SU(2) electrons at fillings 2/5, 4/5 and 3/2 of graphene's N = 2 Landau level, between two metal gates

Electrons with two degenerate flavours on the infinite plane are confined to graphene's N = 2 Landau level, with ν particles per flux quantum. Lengths are in magnetic lengths ℓ, and energies in e²/ℓ. Metal planes lie at distance 0.8 on both sides. The pair potential is v(r) = Σⱼ (−1)ʲ/√(r² + 2.56j²), summed over all integers j, with transform v̂(k) = 2π tanh(0.8k)/k. The level's form factor is F = 1 − (3/4)x + (1/16)x², with x = k². We bound ε, the least interaction energy per particle less the uniform mean field, over all flavour states, in this projected model.

Bounds are rounded outwards: lower ones and their terms down, and upper ones (the trial states' energies) up. Gaps and percentages come from the printed numbers.

The guiding centres Rⱼ have a structure factor s = ⟨|Σⱼ exp(ik·Rⱼ)|²⟩/N ≥ 0, averaged over angles and without the mean density's peak. Write x = k² and [f] = ∫s f exp(−x/2) dx. A particle has on average aₘ = 2ν − 2(−1)ᵐ + [Lₘ] ≥ 0 partners of relative angular momentum m, with Laguerre's Lₘ(x). Swapping a pair's flavours gives −(−1)ᵐ, so the SU(2) generators' structure factor, also nonnegative, has moments [Lₘ]′ = 3 − (3/2)aₘ for even m and −3 + (1/2)aₘ for odd m. Pairs of holes can't be negative in number either, so aₘ ≥ 12 − 12/ν for odd m and 4 − 4/ν for even m. With U = (1 − (3/4)x + (1/16)x²)² v̂/(4π), ε = ε₀ + [U]/2, where ε₀ = −½∫U exp(−x/2) dx = −0.13749, rounded down. Since s ≥ 0, any W ≤ U has [W] ≤ [U], and any Y ≥ 0 has [Y] ≥ 0. A certificate is a W whose moment the constraints bound from below. Interval arithmetic proves each inequality for all x > 0.

ν = 2/5.
W = 0.0627L₀ + 0.04125L₂ + 0.0354L₃ + 0.0177L₄ + 0.0019L₅ = 0.15895 − 0.269x + 0.27265x²/2 − 0.1252x³/6 + 0.0272x⁴/24 − 0.0019x⁵/120 ≤ U
Y = 0.0002L₀ + 0.0001L₂ = 0.0003 − 0.0002x + 0.0001x²/2 ≥ 0

x | 0.5 | 1 | 1.8 | 2.5 | 4 | 7.9 | 9.6 | 19.3
U | 0.1486 | 0.0324 | 0.0064 | 0.0632 | 0.2304 | 0.1826 | 0.0308 | 10.92
W | 0.0560 | 0.0065 | 0.0063 | 0.0552 | 0.2026 | 0.1810 | 0.0137 | 10.58
Y | 0.0002 | 0.0002 | 0.0001 | 0.0001 | 0.0003 | 0.0018 | 0.0030 | 0.0151

So [W] − [Y]′ = 0.1678 − 0.3179ν + 0.063a₀ + 0.0414a₂ + 0.0354a₃ + 0.0177a₄ + 0.0019a₅, and ε ≥ −0.13749 + 0.02032 = −0.11717.

ν = 4/5. No short certificate was found that gains much.

ν = 3/2.
W = 0.05151L₀ − 0.000005L₁ + 0.033785L₂ + 0.027825L₃ + 0.013405L₄ + 0.000795L₅ = 0.127315 − 0.208635x + 0.20564x²/2 − 0.089395x³/6 + 0.01738x⁴/24 − 0.000795x⁵/120 ≤ U
Y = 0.00002L₀ − 0.00001L₁ + 0.00001L₂ − 0.00001L₃ + 0.00001L₄ − 0.00001L₅ = 0.00001 + 0.00003x − 0.00006x²/2 + 0.00007x³/6 − 0.00004x⁴/24 + 0.00001x⁵/120 ≥ 0

x | 0.5 | 1 | 1.7 | 2.4 | 4 | 9.2 | 9.6 | 15
U | 0.1486 | 0.0324 | 0.0027 | 0.0528 | 0.2304 | 0.0604 | 0.0308 | 1.869
W | 0.0469 | 0.0073 | 0.0025 | 0.0364 | 0.1630 | 0.0600 | 0.0290 | 1.478
Y | 0.00002 | 0.00002 | 0.00002 | 0.00002 | 0.0001 | 0.0004 | 0.0005 | 0.0120

So [W] − [Y]′ = 0.004215 + 0.05154(a₀ − 4/3) + 0.0338(a₂ − 4/3) + 0.02783(a₃ − 4) + 0.01342(a₄ − 4/3) + 0.0008(a₅ − 4), and ε ≥ −0.13749 + 0.00210 = −0.13539.

Upper bounds come from Hartree–Fock states with full flavours and one partly filled. Uniform occupation f of a flavour gives its particles fε₀. Two crystals that converged poorly, and one with nearly the same aₘ as another, are left out.

State | ν = 2/5 | ν = 4/5 | ν = 3/2
uniform occupation | −0.0549 | −0.1099 | −0.1145
stripes | −0.0864 (period 5.5) | −0.1175 (period 5.2) | −0.1239 (period 5.6)
triangular crystal of 2-particle bubbles | −0.0892 | −0.1164 (of holes) | −0.1223
triangular crystal of 3-particle bubbles | −0.0834 | – | −0.1226
triangular crystal of 4-particle bubbles | −0.0721 | – | −0.1212
triangular Wigner crystal | – | −0.1199 (of holes) | –

Optimized lower bounds follow, first from the pair constraints up to a given m, and last with one group of them left out.

Constraints | ν = 2/5 | ν = 4/5 | ν = 3/2 | Time
s ≥ 0 alone | −0.1375 | −0.1375 | −0.1375 | –
m ≤ 1 | −0.1375 | −0.1375 | −0.1375 | 0.03 s
m ≤ 3 | −0.1314 | −0.1375 | −0.1371 | 0.05 s
m ≤ 5 | −0.1164 | −0.1375 | −0.1354 | 0.09 s
m ≤ 7 | −0.1164 | −0.1375 | −0.1351 | 0.1 s
m ≤ 11 | −0.1163 | −0.1375 | −0.1350 | 0.2 s
m ≤ 15 | −0.1163 | −0.1374 | −0.1350 | 0.4 s
m ≤ 19 | −0.1162 | −0.1374 | −0.1350 | 0.3 s
m ≤ 19 without aₘ ≥ 0 | −0.1375 | −0.1375 | −0.1350 | –
m ≤ 19 without the flavour channel | −0.1163 | −0.1375 | −0.1350 | –
m ≤ 19 without hole pairs | – | – | −0.1375 | –

With gaps relative to the best trial energy:
At ν = 2/5, −0.1162 ≤ ε ≤ −0.0892 (30%); at maximal polarization, the pair constraints of the one partly filled flavour give ε ≥ −0.1141.
At ν = 4/5, −0.1374 ≤ ε ≤ −0.1199 (15%); at maximal polarization, the pair constraints of the one partly filled flavour give ε ≥ −0.1225.
At ν = 3/2, −0.1350 ≤ ε ≤ −0.1239 (9.0%); at maximal polarization, the pair constraints of the one partly filled flavour give ε ≥ −0.1346.

The first amplitudes at the relaxations' optima are uncertified, and 0 means under 0.0005. They're left out for ν = 4/5.

m | 0 | 1 | 2 | 3 | 4 | 5 | 6 | 7
pseudopotential Vₘ | 0.145 | 0.0518 | 0.0809 | 0.0636 | 0.0363 | 0.0124 | 0.00535 | 0.00249
ν = 2/5: aₘ with pair constraints | 0 | 1.10 | 0 | 0 | 0 | 0 | 4.68 | 1.95
in the best trial state | 0 | 1.14 | 0 | 0.86 | 0 | 1.68 | 0 | 2.06
ν = 3/2: aₘ with pair constraints | 1.33 | 4.61 | 1.33 | 4.00 | 1.33 | 4.59 | 2.68 | 4.00